Ising model on the strained honeycomb lattice, with J₁, J₂, J₃, J₄′, J₅ and J₆

The infinite strained honeycomb lattice has sites (0,0), (0,2), repeated with periods (1,3) and (−1,3), with metric R² = 4x² + y². Each site has a spin σ = ±1, and H = Σ J σᵢσⱼ, counting each pair once, with couplings labelled by symmetry class.

class | R² | example | pairs per site
1 | 4 | (0,0) to (0,2) | 1/2
2 | 5 | (1,−1) to (0,0) | 1
3 | 13 | (0,0) to (1,3) | 2
4′ | 16 | (0,−4) to (0,0) | 1/2
5 | 20 | (0,0) to (2,2) | 1
6 | 29 | (0,0) to (1,5) | 1

Bound the ground-state energy per site, E₀, for (J₁, J₂, J₃, J₄′, J₅, J₆) = (5, 4, 1, −1, 1, −1), (3, 2, 1, −1, 1, −1), (−5, −4, 2, 1, −1, 1), (−6, 1, −5, 5, 4, −6) and (5, 2, 1, 1, −1, 1).

With spatial averages C = ⟨σᵢσⱼ⟩, the energy per site is E = (1/2)J₁C₁ + J₂C₂ + 2J₃C₃ + (1/2)J₄′C₄′ + J₅C₅ + J₆C₆. An inequality that holds in every state of a small cluster can be averaged over all the cluster's symmetry images. That makes it a linear constraint on these moments in any configuration, periodic or not. Below, a, b, c, … are the values on a cluster's sites, in order, and brackets give the classes of their pairs. Each step adds a constraint that the last optimum violates, and minimizes E again. The steps were picked from a wider search, with the final certificate known.

For (5, 4, 1, −1, 1, −1), E = (5/2)C₁ + 4C₂ + 2C₃ − (1/2)C₄′ + C₅ − C₆. Term by term, E ≥ −11 at the moments (C₁, C₂, C₃, C₄′, C₅, C₆) = (−1, −1, −1, 1, −1, 1).
On the triangle a (1,−1), b (0,0), c (0,2) [bc in class 1; ab in 2; ac in 3], ⟨(a+b+c)²⟩ = 3 + 2C₁ + 2C₂ + 2C₃ ≥ 1, as the sum is odd, so L₁ = 1 + C₁ + C₂ + C₃ ≥ 0. It was −2 at the last optimum; now linear programming gives E ≥ −7 at (−1, −1, 1, 1, −1, 1).
On the triangle a (1,−3), b (0,0), c (2,2) [ab in 3; bc in 5; ac in 6], (b+c−a)² ≥ 1 gives L₂ = 1 − C₃ + C₅ − C₆ ≥ 0. It was −2; now E ≥ −6 at (1, −1, −1, 1, −1, 1).
On (1,−1), (0,0), (2,2) [ab in 2; ac in 3; bc in 5], (a+b+c)² ≥ 1 gives L₃ = 1 + C₂ + C₃ + C₅ ≥ 0. It was −2; now E ≥ −11/2 at (0, −1, 0, 1, 0, 1).
On (1,−1), (0,0), (1,3) [ab in 2; bc in 3; ac in 4′], (a+b−c)² ≥ 1 gives L₄ = 1 + C₂ − C₃ − C₄′ ≥ 0. It was −1; now E ≥ −5 at (0, −1, 0, 0, 0, 1).
The certificate is E + 5 = (5/2)L₁ + (1/2)L₂ + (1/2)L₃ + (1/2)L₄ + (1/2)(1 + C₂) + (1/2)(1 − C₆), in which no term is negative. From above, a search of periodic cells suggests σ = −1 only where y ≡ 0, 2, 5, 9 mod 12 (8-site cell). Per cell 2 of 4, 8 of 8, 8 of 16, 2 of 4, 4 of 8 and 0 of 8 pairs are antiparallel, which matches the optimum, so E₀ = −5.
Relative to the ordering energy (a uniformly random configuration’s energy minus this one’s), 5, the gap went 120%, 40%, 20%, 10%, 0, and dropping one constraint reopens it to 80% (L₁), 20% (L₂), 20% (L₃) or 10% (L₄). As C₅ = (1/2)L₂ + (1/2)L₃ − (1/2)(1 + C₂) − (1/2)(1 − C₆), any configuration within ε of E₀ has −ε ≤ C₅ ≤ ε.

For (3, 2, 1, −1, 1, −1), E = (3/2)C₁ + 2C₂ + 2C₃ − (1/2)C₄′ + C₅ − C₆. With L₁ to L₄, E ≥ −4 at (−1, 1, −1, 1, −1, 1).
On the sites of L₄, (b+c−a)² ≥ 1 gives L₅ = 1 − C₂ + C₃ − C₄′ ≥ 0. It was −2; now E ≥ −11/3 at (−1/3, −1/3, −1/3, 1, −1/3, 1).
The certificate is E + 11/3 = (3/2)L₁ + (1/3)L₂ + (2/3)L₃ + (1/6)L₅ + (1/3)(1 − C₄′) + (2/3)(1 − C₆). Take σ = −1 only where y ≡ 0, 5 mod 9 (6-site cell). Per cell 2 of 3, 4 of 6, 8 of 12, 0 of 3, 4 of 6 and 0 of 6 pairs are antiparallel, which matches the optimum, so E₀ = −11/3.
Relative to the ordering energy, 11/3, the gap went 9.1%, 0, and dropping one constraint reopens it to 64% (L₁), 9.1% (L₂), 36% (L₃) or 9.1% (L₅). The simpler choice of σ = −1 only where y ≡ 0, 5 mod 6 (4-site cell) has moments (−1, 1, −1, −1, −1, 1), so the certificate's nonzero term is 1 − C₄′ = 2, and it lies (1/3)·2 = 2/3 above the lower bound.

For (−5, −4, 2, 1, −1, 1), E = −(5/2)C₁ − 4C₂ + 4C₃ + (1/2)C₄′ − C₅ + C₆. With L₁ to L₅, E ≥ −13 at (1, 1, −1, −1, 1, −1).
On the sites of L₁, (a−b+c)² ≥ 1 gives L₆ = 1 − C₁ − C₂ + C₃ ≥ 0. It was −2; now E ≥ −8 at (−1, 1, −1, −1, 1, −1).
On the sites of L₃, (a−b+c)² ≥ 1 gives L₇ = 1 − C₂ + C₃ − C₅ ≥ 0. It was −2; now E ≥ −6 at (−1, 1, −1, −1, −1, −1).
On the sites of L₂, (a+b+c)² ≥ 1 gives L₈ = 1 + C₃ + C₅ + C₆ ≥ 0. It was −2; now E ≥ −11/2 at (0, 1, 0, −1, 0, −1).
On the sites of L₄, (a−b+c)² ≥ 1 gives L₉ = 1 − C₂ − C₃ + C₄′ ≥ 0. It was −1; now E ≥ −16/3 at (1/3, 1/3, −1/3, −1, 1/3, −1).
The certificate is E + 16/3 = (5/2)L₆ + (4/3)L₇ + (1/3)L₈ + (1/6)L₉ + (1/3)(1 + C₄′) + (2/3)(1 + C₆). Take σ = −1 only where y ≡ 0, 2, 8 mod 9 (6-site cell). Per cell 1 of 3, 2 of 6, 8 of 12, 3 of 3, 2 of 6 and 6 of 6 pairs are antiparallel, which matches the optimum, so E₀ = −16/3.
Relative to the ordering energy, 16/3, the gap went 144%, 50%, 13%, 3.1%, 0, and dropping one constraint reopens it to 69% (L₆), 50% (L₇), 13% (L₈) or 3.1% (L₉). For general couplings the multipliers are −J₁/2 on L₆, (J₁ − J₂ + 2J₃ − J₅)/3 on L₇, (J₁ − J₂ + 2J₃ + 2J₅)/3 on L₈, (J₁ − 4J₂ − 4J₃ + 2J₅)/6 on L₉, (4J₂ + 4J₃ + 3J₄′ − J₁ − 2J₅)/6 on (1 + C₄′) and (J₂ + 3J₆ − J₁ − 2J₃ − 2J₅)/3 on (1 + C₆). Varying J₄′ alone, the proof holds for J₄′ ≥ 1/3. Below 1/3 the structure is beaten by σ = −1 only where y ≡ 0, 2, 3, 11 mod 12 (8-site cell), with moments (0, 1, 0, 0, 0, −1).

For (−6, 1, −5, 5, 4, −6), E = −3C₁ + C₂ − 10C₃ + (5/2)C₄′ + 4C₅ − 6C₆. With L₁ to L₉, E ≥ −37/2 at (1, −1, 1, −1, 1, 1).
On the sites of L₁, (a+b−c)² ≥ 1 gives L₁₀ = 1 − C₁ + C₂ − C₃ ≥ 0. It was −2; now E ≥ −25/2 at (−1, −1, 1, −1, 1, 1).
On (1,−3), (0,0), (0,2) [bc in 1; ab in 3; ac in 6], (b+c−a)² ≥ 1 gives L₁₁ = 1 + C₁ − C₃ − C₆ ≥ 0. It was −2; now E ≥ −71/6 at (1/3, −1/3, 1/3, −1, 1/3, 1).
The certificate is E + 71/6 = 4L₂ + (7/3)L₉ + (10/3)L₁₀ + (1/3)L₁₁ + (1/6)(1 + C₄′) + (5/3)(1 − C₆). Take σ = −1 only where y ≡ 0, 2, 3, 5, 8, 15 mod 18 (12-site cell). Per cell 2 of 6, 8 of 12, 8 of 24, 6 of 6, 4 of 12 and 0 of 12 pairs are antiparallel, which matches the optimum, so E₀ = −71/6.
Relative to the ordering energy, 71/6, the gap went 56%, 5.6%, 0, and dropping one constraint reopens it to 65% (L₂), 39% (L₉), 56% (L₁₀) or 5.6% (L₁₁). For general couplings the multipliers are J₅ on L₂, (−J₁ − 4J₂ − 4J₃ − 2J₅)/6 on L₉, (2J₂ − J₁ − 4J₃ − 2J₅)/6 on L₁₀, (J₁ + J₂ − 2J₃ − J₅)/3 on L₁₁, (J₁ + 4J₂ + 4J₃ + 3J₄′ + 2J₅)/6 on (1 + C₄′) and (2J₃ − J₁ − J₂ − 2J₅ − 3J₆)/3 on (1 − C₆). Varying J₃ alone, the proof holds for −21/4 ≤ J₃ ≤ −9/2. Below −21/4 the structure is beaten by σ = +1 everywhere, with moments (1, 1, 1, 1, 1, 1).

For (5, 2, 1, 1, −1, 1), E = (5/2)C₁ + 2C₂ + 2C₃ + (1/2)C₄′ − C₅ + C₆. With L₁ to L₁₁, E ≥ −5 at (−1, −1, 1, −1, 1, −1).
On the sites of L₂, (a−b+c)² ≥ 1 gives L₁₂ = 1 − C₃ − C₅ + C₆ ≥ 0. It was −2; now E ≥ −13/3 at (−1, 1/3, −1/3, −1, 1/3, −1).
On the sites of L₁₁, (a+b+c)² ≥ 1 gives L₁₃ = 1 + C₁ + C₃ + C₆ ≥ 0. It was −4/3; now E ≥ −4 at (−1, 0, 0, −1, 1, 0).
The certificate is E + 4 = (9/4)L₁ + (1/4)L₇ + (3/4)L₁₂ + (1/4)L₁₃ + (1/2)(1 + C₄′). Take σ = −1 only where 3x + 2y ≡ 0, 1, 3, 10 mod 12 (8-site cell). Per cell 4 of 4, 4 of 8, 8 of 16, 4 of 4, 0 of 8 and 4 of 8 pairs are antiparallel, which matches the optimum, so E₀ = −4.
Relative to the ordering energy, 4, the gap went 25%, 8.3%, 0, and dropping one constraint reopens it to 75% (L₁), 25% (L₁₂) or 8.3% (L₁₃). Dropping just L₇ costs nothing. The simpler choice of σ = −1 only where x ≡ 0 mod 2 (4-site cell) has moments (1, −1, −1, 1, 1, −1), so the certificate's nonzero term is 1 + C₄′ = 2, and it lies (1/2)·2 = 1 above the lower bound.

The searches whose results were kept took 0.01 s, with candidate clusters and inequalities already listed.